Necessary and sufficient conditions for the finite-range well 2 − r⁴ to bind

In the continuum in three dimensions, H = −∇² − g v(r) (ħ = 1, mass ½), with v(r) = 2 − r⁴ for r < 1 and v = 0 beyond. For angular momenta ℓ = 0, 1, 2, 3, 6, 7 and 10, bound the coupling at which the first bound state appears.

Bounds and their coefficients are rounded outwards (lower bounds down, sufficient couplings up). The table of lower bounds and the errors come from the printed numbers.

With t = ln r and λ = ℓ + ½, a sector binds exactly when some w(t), which stands for √r times the radial function, has ∫(w′² + λ²w²) dt < g∫q w² dt, where q = r²v. Hölder's inequality and the sharp Sobolev inequality on the line then require g^p I(p) ≥ C(2λ)^(2p−1), with I(p) = ∫q^p dt and C = p^p Γ(p)²/((p − 1)^(p−1) Γ(2p)) (Glaser–Martin–Grosse–Thirring). p = 1 is Bargmann's condition.

I(1) = ∫₀¹ [2r − r⁵] dr = 1 − 1/6 = 5/6 ≈ 0.833333, so g ≥ 12λ/5
I(5/4) ≈ 0.732501, so g ≥ 3.3076λ^(6/5)
I(3/2) ≈ 0.665621, so g ≥ 3.3498λ^(4/3)
I(2) = ∫₀¹ [4r³ − 4r⁷ + r¹¹] dr = 1 − 1/2 + 1/12 = 7/12 ≈ 0.583333, so g ≥ 3.0237λ^(3/2)
I(3) = ∫₀¹ [8r⁵ − 12r⁹ + 6r¹³ − r¹⁷] dr = 4/3 − 6/5 + 3/7 − 1/18 = 319/630 ≈ 0.506349, so g ≥ 2.4226λ^(5/3)
I(4) = ∫₀¹ [16r⁷ − 32r¹¹ + 24r¹⁵ − 8r¹⁹ + r²³] dr = 2 − 8/3 + 3/2 − 2/5 + 1/24 = 19/40 = 0.475, so g ≥ 2.0668λ^(7/4)
I(6) = ∫₀¹ [64r¹¹ − 192r¹⁵ + 240r¹⁹ − 160r²³ + 60r²⁷ − 12r³¹ + r³⁵] dr = 16/3 − 12 + 12 − 20/3 + 15/7 − 3/8 + 1/36 = 233/504 ≈ 0.462302, so g ≥ 1.6967λ^(11/6)
p → ∞ is Hardy's bound. q peaks at r ≈ 0.904, where dq/dr = 4r − 6r⁵ vanishes, and q ≤ 1.0887 gives g ≥ 0.91852λ².

The resulting lower bounds on g are:
ℓ | p = 1 | 5/4 | 3/2 | 2 | 3 | 4 | 6 | ∞
0 | 1.20 | 1.439 | 1.32 | 1.06 | 0.763 | 0.614 | 0.476 | 0.229
1 | 3.60 | 5.38 | 5.75 | 5.55 | 4.76 | 4.20 | 3.56 | 2.06
2 | 6.00 | 9.93 | 11.3 | 11.95 | 11.1 | 10.2 | 9.10 | 5.74
3 | 8.40 | 14.8 | 17.8 | 19.7 | 19.5 | 18.5 | 16.8 | 11.2
6 | 15.6 | 31.2 | 40.6 | 50.1 | 54.8 | 54.6 | 52.4 | 38.8
7 | 18.0 | 37.1 | 49.1 | 62.1 | 69.6 | 70.2 | 68.2 | 51.6
10 | 25.2 | 55.5 | 77.0 | 102 | 121 | 126.5 | 126.4 | 101

As v never rises, the s wave also needs √g ∫√v dr ≥ π/2 (Calogero–Cohn), and ∫√v dr ≈ 1.33745 gives g ≥ 1.37. Martin's s-wave condition is g² ∫v dr ∫r²v dr ≥ 1. Here ∫v dr = 2 − 1/5 = 9/5 = 1.8 and ∫r²v dr = 2/3 − 1/7 = 11/21 ≈ 0.523810, so g ≥ 1.02.

Any trial w gives a sufficient coupling, the left side's integral over the right's. Calogero's has a kink at r = R, and the Sobolev optimizers are smooth.
ℓ = 0: √min(r/R, R/r) with R = 0.7 gives 1/0.61339, or 1.64. √sech(ln(r/0.62)) gives (3π/8)/0.761159, or 1.548.
ℓ = 1: min(r/R, R/r)^(3/2) with R = 0.74 gives 3/0.40521, or 7.41. √sech(3 ln(r/0.7)) gives (9π/8)/0.570833, or 6.192.
ℓ = 2: min(r/R, R/r)^(5/2) with R = 0.77 gives 5/0.30301, or 16.6. sech(5 ln(r/0.72)/2) gives (20/3)/0.517841, or 12.88.
ℓ = 3: min(r/R, R/r)^(7/2) with R = 0.8 gives 7/0.24174, or 29.0. sech(7 ln(r/0.75)/2) gives (28/3)/0.432196, or 21.60.
ℓ = 6: min(r/R, R/r)^(13/2) with R = 0.84 gives 13/0.14966, or 86.9. sech²(13 ln(r/0.78)/4) gives (104/5)/0.354588, or 58.66.
ℓ = 7: min(r/R, R/r)^(15/2) with R = 0.85 gives 15/0.13256, or 113.2. sech²(15 ln(r/0.79)/4) gives 24/0.320392, or 75.0.
ℓ = 10: min(r/R, R/r)^(21/2) with R = 0.86 gives 21/0.098585, or 214. sech³(7 ln(r/0.81)/2) gives (192/5)/0.286674, or 134.0.

A validated node count gives the true thresholds, and relative errors are measured from the middle of its interval. The table has them for the better upper bound and for the best finite p above. Its last columns share out the latter's loss, unless that is negligible, between the two inequalities, in the true state (uncertified).
ℓ | between | upper bound's error | p | its error | Hölder's share | Sobolev's
0 | 1.4988 and 1.4989 | 3.3% | 5/4 | 4.0% | 90% | 10%
1 | 6.1205 and 6.1206 | 1.2% | 3/2 | 6.1% | 85% | 15%
2 | 12.735 and 12.736 | 1.1% | 2 | 6.2% | 87% | 13%
3 | 21.258 and 21.259 | 1.6% | 2 | 7.3% | 82% | 18%
6 | 57.949 and 57.950 | 1.2% | 3 | 5.4% | 83% | 17%
7 | 73.83 and 73.84 | 1.6% | 4 | 4.9% | 81% | 19%
10 | 132.40 and 132.41 | 1.2% | 4 | 4.5% | 80% | 20%